Concavity in a coupling for the quantum dimer model on an open ladder of four rungs

The bonds ⟨ij⟩ are 1–2, 1–3, 2–4, 3–4, 3–5, 4–6, 5–6, 5–7, 6–8, 7–8. The states are the coverings of all sites by disjoint bonds. Each way of re-pairing two dimers has amplitude −t, and adds v to the energy of the covering that allows it. Bound the lowest eigenvalue E(v) over the whole range given, and at its midpoint the ground-state mean O of dH/dv, which is the number of possible re-pairings.
  (a) t = 3; −1 ≤ v ≤ 3
  (b) t = 1; 2 ≤ v ≤ 4
  (c) t = 2; −4 ≤ v ≤ −2
  (d) t = 3; 0 ≤ v ≤ 2

Bounds are rounded outwards (lower ones down, upper ones up). Percentages come from the rounded numbers as printed.

(a) No off-diagonal element is positive, so by Perron–Frobenius some ground state is nonnegative and has every symmetry. Up to the site permutations (1 2)(3 4)(5 6)(7 8) and (1 7)(2 8)(3 5)(4 6), the amplitudes (with their weights) are ψ₁ on [1–2 3–4 5–6 7–8] (1), ψ₂ on [1–2 3–4 5–7 6–8] (2), ψ₃ on [1–2 3–5 4–6 7–8] (1), ψ₄ on [1–3 2–4 5–7 6–8] (1). The weight w counts the configurations that share an amplitude. H is symmetric for the squared norm Σ wψ², and ⟨H⟩ = Σ wψ(Hψ)/Σ wψ². On the amplitudes, H acts as
  (Hψ)₁ = 3vψ₁ − 6ψ₂ − 3ψ₃
  (Hψ)₂ = −3ψ₁ + 2vψ₂ − 3ψ₄
  (Hψ)₃ = −3ψ₁ + vψ₃
  (Hψ)₄ = −6ψ₂ + 2vψ₄

For any positive ψ, the lowest level is a weighted average of the entry-by-entry ratios Hψ/ψ, as the overlap of ψ with that nonnegative ground state shows. So the least ratio is a lower bound (Barta). Barta's bound at the two ends:
  at v = −1, ψ = (40, 30, 16, 27) gives Hψ = (−348, −261, −136, −234) and E ≥ −87/10 = −8.7
  at v = 3, ψ = (1, 1, 1, 1) gives Hψ = (0, 0, 0, 0) and E ≥ 0
A minimum of linear functions is concave, so in between E lies above the chord through these bounds: E ≥ −6.525 + 2.175v.

The trial state (12, 11, 7, 11) gives
  E ≤ [−1044 − 1518 − 252 − 726 + (432 + 484 + 49 + 242)v]/(144 + 242 + 49 + 121) = (−3540 + 1207v)/556,
so −4.350 ≤ E(1) ≤ −4.19. The midpoint's ground state is a trial state at both ends, so E(midpoint ± s) ≤ E(midpoint) ± sO. Thus (4.19)/2 ≤ O ≤ (−4.19 + 8.7)/2, or 2.095 ≤ O ≤ 2.255. Numerically (uncertified) E(1) ≈ −4.198 and O ≈ 2.177, so the range is 7.3% of |O|.

(b) Now
  (Hψ)₁ = 3vψ₁ − 2ψ₂ − ψ₃
  (Hψ)₂ = −ψ₁ + 2vψ₂ − ψ₄
  (Hψ)₃ = −ψ₁ + vψ₃
  (Hψ)₄ = −2ψ₂ + 2vψ₄

Barta's bound at the two ends:
  at v = 2, ψ = (13, 9, 38, 8) gives Hψ = (22, 15, 63, 14) and E ≥ 63/38 ≥ 1.65
  at v = 4, ψ = (7, 2, 52, 1) gives Hψ = (28, 8, 201, 4) and E ≥ 201/52 ≥ 3.86
The chord gives E ≥ −0.56 + 1.105v.

The trial state (3, 1, 15, 1) gives
  E ≤ [−51 − 8 − 45 − 2 + (27 + 4 + 225 + 2)v]/(9 + 2 + 225 + 1) = (−106 + 258v)/237,
so 2.755 ≤ E(3) ≤ 2.82. The ends then give (3.86 − 2.82) ≤ O ≤ (2.82 − 1.65), or 1.040 ≤ O ≤ 1.170. Numerically E(3) ≈ 2.815 and O ≈ 1.077, so the range is 12% of |O|.

(c) Now
  (Hψ)₁ = 3vψ₁ − 4ψ₂ − 2ψ₃
  (Hψ)₂ = −2ψ₁ + 2vψ₂ − 2ψ₄
  (Hψ)₃ = −2ψ₁ + vψ₃
  (Hψ)₄ = −4ψ₂ + 2vψ₄

Barta's bound at the two ends:
  at v = −4, ψ = (50, 21, 10, 14) gives Hψ = (−704, −296, −140, −196) and E ≥ −296/21 ≥ −14.10
  at v = −2, ψ = (52, 31, 15, 25) gives Hψ = (−466, −278, −134, −224) and E ≥ −278/31 ≥ −8.97
The chord gives E ≥ −3.84 + 2.565v.

The trial state (8, 4, 2, 3) gives
  E ≤ [−160 − 176 − 32 − 48 + (192 + 64 + 4 + 18)v]/(64 + 32 + 4 + 9) = (−416 + 278v)/109,
so −11.535 ≤ E(−3) ≤ −11.46. The ends then give (−8.97 + 11.46) ≤ O ≤ (−11.46 + 14.1), or 2.490 ≤ O ≤ 2.640. Numerically E(−3) ≈ −11.469 and O ≈ 2.560, so the range is 5.9% of |O|.

(d) Now
  (Hψ)₁ = 3vψ₁ − 6ψ₂ − 3ψ₃
  (Hψ)₂ = −3ψ₁ + 2vψ₂ − 3ψ₄
  (Hψ)₃ = −3ψ₁ + vψ₃
  (Hψ)₄ = −6ψ₂ + 2vψ₄

Barta's bound at the two ends:
  at v = 0, ψ = (36, 30, 17, 28) gives Hψ = (−231, −192, −108, −180) and E ≥ −45/7 ≥ −6.43
  at v = 2, ψ = (42, 41, 31, 41) gives Hψ = (−87, −85, −64, −82) and E ≥ −85/41 ≥ −2.08
The chord gives E ≥ −6.43 + 2.175v.

The trial state (12, 11, 7, 11) gives
  E ≤ [−1044 − 1518 − 252 − 726 + (432 + 484 + 49 + 242)v]/(144 + 242 + 49 + 121) = (−3540 + 1207v)/556,
so −4.255 ≤ E(1) ≤ −4.19. The ends then give (−2.08 + 4.19) ≤ O ≤ (−4.19 + 6.43), or 2.110 ≤ O ≤ 2.240. Numerically E(1) ≈ −4.198 and O ≈ 2.177, so the range is 6.0% of |O|.